Seven protons and eight neutrons in the 0g9/2 shell with a delta force: bounds on the lowest I = 5/2, T = 1/2 level

Seven protons and eight neutrons occupy one j = 9/2 orbit, a finite basis of 20 states, as in the simplest model of ⁹⁵Ag on a ⁸⁰Zr core. In MeV,
H = −2 n₀ − 2.06 n₁ − 0.48 n₂ − 0.9 n₃ − 0.25 n₄ − 0.73 n₅ − 0.15 n₆ − 0.8 n₇ − 0.08 n₈ − 1.45 n₉,
where n_J counts the pairs of angular momentum J = 0, …, 9 (isospin 1 for even J, 0 for odd). The pair energies are those of an attractive contact force whose spin-triplet strength is 2 times its singlet strength, scaled and rounded. Bound E, the lowest of the 14 levels with total spin I = 5/2 and isospin T = 1/2.

Bounds are rounded outwards (lower ones down, upper ones up), and the certificate's collected terms down. Gaps and percentages come from the printed numbers.

⟨H⟩ depends only on the mean n_J ≥ 0, so minimizing it under any conditions that every state obeys bounds E from below. There are 15·14/2 = 105 pairs, so E ≥ 105·(−2.06) = −216.3. Written as a sum over pairs, T² fixes Y = n₀ + n₂ + n₄ + n₆ + n₈ at T(T + 1)/2 + 3·15·13/8 = 147/2. Likewise I² fixes X = 2 n₁ + 6 n₂ + 12 n₃ + 20 n₄ + 30 n₅ + 42 n₆ + 56 n₇ + 72 n₈ + 90 n₉ at I(I + 1) + 15·13·j(j + 1) = 35/4 + 19305/4 = 4835. These sum rules give −139.35, at n₀ = 823/18, n₈ = 250/9 and n₉ = 63/2.

The square of the rank-k multipole operator (k = 2, …, 9) can't be negative. Recoupled into pairs, it is G_k = 15 + 2 Σ R_k(J) n_J ≥ 0, with R_k(J) = −10(−1)^J{9/2 9/2 J; 9/2 9/2 k} (a 6j symbol). The isovector one (k ≥ 1) is G′_k = 45 + 2 (Σ_(J even) − 3 Σ_(J odd)) R_k(J) n_J ≥ 0. The five holes form pairs too. In a channel of w = 2J + 1 (singlet) or 3(2J + 1) (triplet) states, reordering the operators counts h_J = n_J + w(1 − 2·15/20) ≥ 0 of them, so n₀ ≥ 3/2, n₁ ≥ 3/2, n₂ ≥ 15/2, n₃ ≥ 7/2, n₄ ≥ 27/2, n₅ ≥ 11/2, n₆ ≥ 39/2, n₇ ≥ 15/2, n₈ ≥ 51/2 and n₉ ≥ 19/2. The SO(5) quasi-spin Casimir gives n₀ = [(15 − v)(11 − v)/4 + t(t + 1) − 3/4]/10 at seniority v and reduced isospin t. State counting allows (v, t) = (3, 3/2), (3, 1/2) and (5, 1/2), with n₀ = 27/10, 12/5 and 3/2, so n₀ ≤ 27/10.

Of these 28 inequalities the minimum violates 17. Each step imposes the violated one that raises the bound most. Only the closest runners-up are named, and bounds come from the unrounded minima.
1. Imposing n₀ ≤ 27/10 gives E ≥ −77.93, at n₀ = 27/10, n₁ = 63/2, n₂ = 74/15 and n₈ = 988/15. In its place, G₅ (which was −87) would give −91.02, G′₉ (which was −46) would give −96.21 and G₇ (which was −78) would give −101.79.
2. Imposing n₇ ≥ 15/2 gives E ≥ −70.94, at n₀ = 27/10, n₁ = 24, n₂ ≈ 11.07, n₇ = 15/2 and n₈ ≈ 59.73. In its place, n₅ ≥ 11/2 would give −71.55, G′₉ (which was −120) would give −72.78 and G₃ (which was −106) would give −72.96.
3. Imposing n₅ ≥ 11/2 gives E ≥ −64.56, at n₀ = 27/10, n₁ = 37/2, n₂ ≈ 13.40, n₅ = 11/2, n₇ = 15/2 and n₈ ≈ 57.40. In its place, G₃ (which was −97) would give −65.68.
4. G₃ = 15 − (6006 n₀ + 4550 n₁ + 2093 n₂ − 555 n₃ − 2429 n₄ − 2709 n₅ − 1120 n₆ + 1568 n₇ + 2940 n₈ − 1764 n₉)/3003 is −82.9 there. Imposing G₃ ≥ 0 gives E ≥ −59.75, at n₀ = 27/10, n₂ ≈ 24.30, n₅ = 11/2, n₆ ≈ 30.29, n₇ = 15/2, n₈ ≈ 16.21 and n₉ = 37/2. In its place, n₃ ≥ 7/2 would give −60.71.
5. Imposing n₃ ≥ 7/2 gives E ≥ −55.94, at n₀ = 27/10, n₂ ≈ 19.21, n₃ = 7/2, n₅ = 11/2, n₆ ≈ 32.39, n₇ = 15/2, n₈ ≈ 19.20 and n₉ = 15. In its place, G′₁ (which was −81) would give −58.89.
6. G′₁ = 45 − (198 n₀ − 570 n₁ + 174 n₂ − 450 n₃ + 118 n₄ − 234 n₅ + 30 n₆ + 78 n₇ − 90 n₈ + 486 n₉)/99 is −37.2 there. Imposing G′₁ ≥ 0 gives E ≥ −55.54, at n₀ = 27/10, n₁ ≈ 2.61, n₂ ≈ 13.32, n₃ = 7/2, n₅ = 11/2, n₆ ≈ 37.68, n₇ = 15/2, n₈ ≈ 19.80 and n₉ ≈ 12.39. In its place, G₉ (which was −9.5) would give −55.58.
7. Imposing n₄ ≥ 27/2 gives E ≥ −55.52, at n₀ = 27/10, n₁ ≈ 2.61, n₂ ≈ 10.53, n₃ = 7/2, n₄ = 27/2, n₅ = 11/2, n₆ ≈ 20.41, n₇ = 15/2, n₈ ≈ 26.35 and n₉ ≈ 12.39. In its place, n₈ ≥ 51/2 would give −55.52.
Now all 28 hold. For a certificate, subtract the conditions with rounded multipliers, collect terms, and give all 105 pairs the lowest coefficient:
H ≥ H − 1.3622 (27/10 − n₀) − 0.91284 h₇ − 0.97617 h₅ − 0.091371 G₃ − 0.95718 h₃ − 0.010533 G′₁ − 0.0020952 h₄ − 1.5603 (Y − 147/2) − 0.0060255 (X − 4835)
≥ 153.88650 − 1.99430 n₀ − 1.99426 n₁ − 1.99426 n₂ − 1.99426 n₃ − 1.99426 n₄ − 1.99426 n₅ − 1.99426 n₆ − 1.99427 n₇ − 1.99426 n₈ − 1.99427 n₉
≥ 153.88650 − 105·1.99430 ≥ −55.52.
Leaving out one group at a time, the linear program falls to −56.98 without the hole pairs, to −56.95 without seniority, to −55.69 without the odd-rank G_k and to −55.56 without the G′_k, and can spare the even-rank G_k.

Trial states in this sector bound E from above. One of greatest G₂, with n_J ≈ 1.91, 2.01, 9.85, 4.24, 14.96, 5.74, 19.81, 8.24, 26.97, 11.27, gives E ≤ −52.50. The best I = 5/2, T = 1/2 vector in 330 determinants (0.2 s), with n_J ≈ 2.49, 2.21, 8.94, 3.75, 14.53, 5.92, 21.58, 8.16, 25.95, 11.46, gives E ≤ −53.61. The best vector's excess of 1.91 MeV over −55.52 comes from the certificate's terms (multiplier times value in the unrounded state), led by 0.91284·0.661 for h₇ (32%), 0.97617·0.420 for h₅ (21%), 0.091371·3.35 for G₃ (16%), 1.3622·0.210 for (27/10 − n₀) (15%) and 0.95718·0.248 for h₃ (12%).

For O of the form a†a†a† (T1) or a†a†a (T2), the three-body terms of O†O + OO† ≥ 0 cancel, which leaves 49 matrix conditions on the n_J, of size ≤ 10. Step 7 violates ten, above all T2 at rank 11/2 and isospin 1/2. With all 49, a minimum (uncertified) has n_J ≈ 2.70, 2.89, 9.27, 3.50, 14.93, 5.56, 19.75, 7.52, 26.85, 12.03.
conditions | E ≥ | gap | time
sum rules | −139.35 | 2916% | <1 ms
linear program | −55.52 | 65% | 7 ms
+ T1 | −55.52 | 65% | 50 ms
+ T2 | −55.32 | 58% | 0.1 s
Gaps to the upper bound are shares of the 2.94 MeV of binding below −50.67, the mean energy of all T = 1/2 states. So −55.32 ≤ E ≤ −53.61 MeV, with the lower bound from the T2 row, whose own certificate isn't printed.

Adding ⟨H⟩ ≤ −53.61 and extremizing each n_J encloses its mean in the true lowest state.
J | linear program | + T1, T2
0 | 1.50 to 2.70 | 1.63 to 2.70
1 | 1.50 to 4.06 | 1.55 to 3.46
2 | 7.50 to 12.26 | 7.50 to 11.22
3 | 3.50 to 5.39 | 3.50 to 5.29
4 | 13.50 to 19.01 | 13.50 to 17.73
5 | 5.50 to 7.32 | 5.50 to 7.09
6 | 19.50 to 24.78 | 19.50 to 24.07
7 | 7.50 to 9.59 | 7.50 to 9.44
8 | 25.50 to 28.76 | 25.50 to 28.25
9 | 9.98 to 12.39 | 10.23 to 12.17